Two strictly correlated electrons in a double dot

In continuous three-dimensional space, the density ρ is a sum of normalized Gaussians ∝ exp(−a|r − R|²) with centres R on the z axis: weight 1 with a = 1 at z = 0 and weight 1 with a = 2 at z = 2. At distance d the two electrons repel with 1/d. V is the least mean repulsion of any plan, a joint distribution of their positions with density ρ.

Bounds on V are rounded outwards (lower ones down, upper ones up). Percentages come from the printed numbers.

Let s be the distance from the z axis. Each electron has ⟨z⟩ = 1, a variance of 1.375 in z, and ⟨s²⟩ = 0.7500. The mean d² is at most 4(1.375 + 0.7500), which would need a fixed centre of mass. As 1/d is falling and convex in d², V ≥ 0.3429, which misses by 8.0% of V (in percentages, the best upper bound below stands for V). Independent electrons would repel by 0.726 (uncertified).

Putting them on opposite sides of the axis keeps ρ and maximizes d² = (z − z′)² + (s + s′)², which leaves a transport problem in the half-plane of (z, s). On a mesh, a plan that pairs cells gives an upper bound. A bilinear Kantorovich potential with u(r) + u(r′) ≤ 1/d everywhere gives V ≥ ∫ρu. Both allow for the curvature of 1/d, at most 2/d³, inside the cells, and for the density beyond the mesh.
cells | V ≥ | V ≤ | gap/V | time
18×6 | 0.331 | 0.378 | 13% | 0.3 s
30×10 | 0.3640 | 0.3745 | 2.8% | 0.5 s
48×16 | 0.37044 | 0.37332 | 0.77% | 2 s
72×24 | 0.37187 | 0.37294 | 0.29% | 14 s
108×36 | 0.37233 | 0.37278 | 0.12% | 96 s

Moving the dots, with their shapes fixed (72×24 cells):
centres | V ≥ | V ≤
0, 0.5 | 0.5066 | 0.5085
0, 1 | 0.4697 | 0.4714
0, 3 | 0.2882 | 0.2889

The rest is uncertified, from the finest mesh. For an electron at a given z, the table has the density per unit length, the mean number to its left, its partner's mean position and distance, u on and off the axis, and half the Hartree potential on the axis, which an independent partner would give. Only the potentials' slopes are comparable.
z | per length | number to the left | partner's z | distance | u, s = 0 | u, s = 0.8 | ½v_H
−1 | 0.21 | 0.08 | 1.7 | 3.0 | 0.067 | 0.050 | 0.59
−0.5 | 0.44 | 0.24 | 1.9 | 2.8 | 0.128 | 0.104 | 0.72
0 | 0.56 | 0.50 | 2.1 | 2.7 | 0.196 | 0.163 | 0.81
0.5 | 0.45 | 0.76 | 2.2 | 2.5 | 0.270 | 0.221 | 0.85
1 | 0.32 | 0.94 | 2.2 | 2.5 | 0.348 | 0.270 | 0.90
1.5 | 0.54 | 1.14 | −0.2 | 2.8 | 0.320 | 0.268 | 1.00
2 | 0.81 | 1.50 | −0.2 | 2.7 | 0.266 | 0.225 | 1.05
2.5 | 0.49 | 1.84 | 0.2 | 2.6 | 0.202 | 0.168 | 0.88

The plan has a correlation coefficient of −0.69 along the axis and −0.79 across it. Its mean d² is 7.320, against the limit of 8.50, and d has mean 2.698 and spread 0.20. With 0.94 electrons below z = 1, both lie on one side of it with probability 0.06; the least possible is 0.06, and independence gives 0.50.